Free energy of a spin-1/2 Heisenberg cluster on a wheel of 7 spokes

Quantum spins a, b, c, d, e, f, g, h of size 1/2 have H = ΣJ S·S′ = a·b + a·c + a·d + a·e + a·f + a·g + a·h + b·c + b·h + c·d + d·e + e·f + f·g + g·h. With ħ and Boltzmann's constant 1, bound F = −T ln Z at T = 1.

Bounds are rounded outwards (lower ones down, upper ones up), and the gaps between them come from the printed numbers.

There are 2⁸ = 256 states. With X = S(S + 1) = 3/4, the means mₙ of Hⁿ over them are m₁ = 0, m₂ = ΣJ²XX′/3 = (14×(3/4)²)/3 = 21/8 and, with seven triangles, abc, abh, acd, ade, aef, afg and agh, m₃ = (2/3)ΣΠ(JX) − ΣJ³XX′/6 = (2/3)(7×27/64) − (63/8)/6 = 21/32. Exact integer traces give the next ones as 525/32, 1155/128, 9051/64, 3801/32.

Adding angular momenta, b·(a + c + h) ≥ −5/4, c·(a + d) ≥ −1, (a·d + a·e + d·e) ≥ −3/4, f·(a + e + g) ≥ −5/4 and (a·g + a·h + g·h) ≥ −3/4, so H ≥ −5. Parallel spins give the ceiling 7/2.

Z/256 is the mean over the spectrum of φ(x) = exp(−x), whose derivatives alternate in sign. A Gauss, Radau or Lobatto rule replaces the spectrum by a few weighted nodes with the same first K moments. It fixes none, one or both of those two ends as nodes, and the others are the roots of an orthogonal polynomial. By Hermite's remainder it overestimates Z if it has a node at −5, and otherwise underestimates it.
K = 2: Radau gives (21/221) φ(−5) + (200/221) φ(21/40) ≈ 14.10 + 0.54, so F ≥ −8.229.
   Radau gives (14/17) φ(−3/4) + (3/17) φ(7/2) ≈ 1.7434 + 0.0053, so F ≤ −6.104.
K = 3: Lobatto gives (210/5423) φ(−5) + 0.8325 φ(−21/68) + (81/629) φ(7/2) ≈ 5.747 + 1.134 + 0.004, so F ≥ −7.475.
   Gauss, from the roots of 8x² − 2x − 21, gives (7/13) φ(−3/2) + (6/13) φ(7/4) ≈ 2.413 + 0.080, so F ≤ −6.458.
K = 4: Radau, from the roots of 1008x² − 1012x − 2247, gives 0.014243 φ(−5) + 0.62735 φ(−1.0732) + 0.3584 φ(2.077) ≈ 2.114 + 1.835 + 0.045, so F ≥ −6.930.
   Radau, from the roots of 160x² + 188x − 249, gives 0.3578636 φ(−1.966415) + 0.569954 φ(0.791415) + (171/2369) φ(7/2) ≈ 2.556941 + 0.258305 + 0.002180, so F ≤ −6.581.
K = 5: Lobatto, from the roots of 1874x² + 921x − 3312, gives 0.005977 φ(−5) + 0.4488 φ(−1.598) + 0.48508 φ(1.1062) + 0.06011 φ(7/2) ≈ 0.887 + 2.218 + 0.160 + 0.002, so F ≥ −6.730.
   Gauss, from the roots of 608x³ − 208x² − 3748x + 147, gives 0.2305 φ(−2.338) + 0.5740 φ(0.03915) + 0.1955 φ(2.641) ≈ 2.388 + 0.552 + 0.014, so F ≤ −6.628.
K = 6: Radau, from the roots of x³ − 1.2630x² − 5.2400x + 2.2945, gives 0.002846 φ(−5) + 0.3197 φ(−1.976) + 0.5254 φ(0.4105) + 0.1521 φ(2.829) ≈ 0.422 + 2.306 + 0.349 + 0.009, so F ≥ −6.673.
   Radau, from the roots of 3014x³ + 5041x² − 11445x − 8721, gives 0.1355 φ(−2.685) + 0.5006 φ(−0.6486) + 0.3183 φ(1.661) + 0.04564 φ(7/2) ≈ 1.986 + 0.958 + 0.060 + 0.001, so F ≤ −6.645.

Twenty traces took 0.02 s. Gaps are relative to −T ln 256 − F, which is 1.11 at the last row's midpoint, and K = 11 is skipped.
K | F ≥ | F ≤ | gap
6 | −6.673 | −6.645 | 2.5%
7 | −6.6539 | −6.6490 | 0.44%
8 | −6.6513 | −6.6501 | 0.11%
9 | −6.65053 | −6.65035 | 0.016%
10 | −6.650430 | −6.650400 | 0.0027%
12 | −6.65040608 | −6.65040552 | 5.0×10⁻⁵%
For the lower bound at K = 6, the bond-by-bond floor −21/2 gives −6.910, and the floor −3.61 from a certified diagonalization gives −6.658.

The susceptibility has χT = tr M²e^(−H/T)/Z, with M = ΣSᶻ. The same rules bound that trace, on the spectrum weighted by M², and it is divided by the opposite bound on Z. The mean of M² over all states is ΣX/3 = 2, that of M²H is (2/9)ΣJXX′ = 7/4, and higher powers of H give 7, 931/64, 3465/64, 37723/256. With K = 12:
T | F ≥ | F ≤ | χT ≥ | χT ≤
4 | −22.500 | −22.499 | 1.616 | 1.617
2 | −11.703 | −11.702 | 1.332 | 1.333
1 | −6.651 | −6.650 | 0.956 | 0.957
1/2 | −4.559 | −4.557 | 0.545 | 0.547
1/4 | −3.96 | −3.86 | 0.14 | 0.31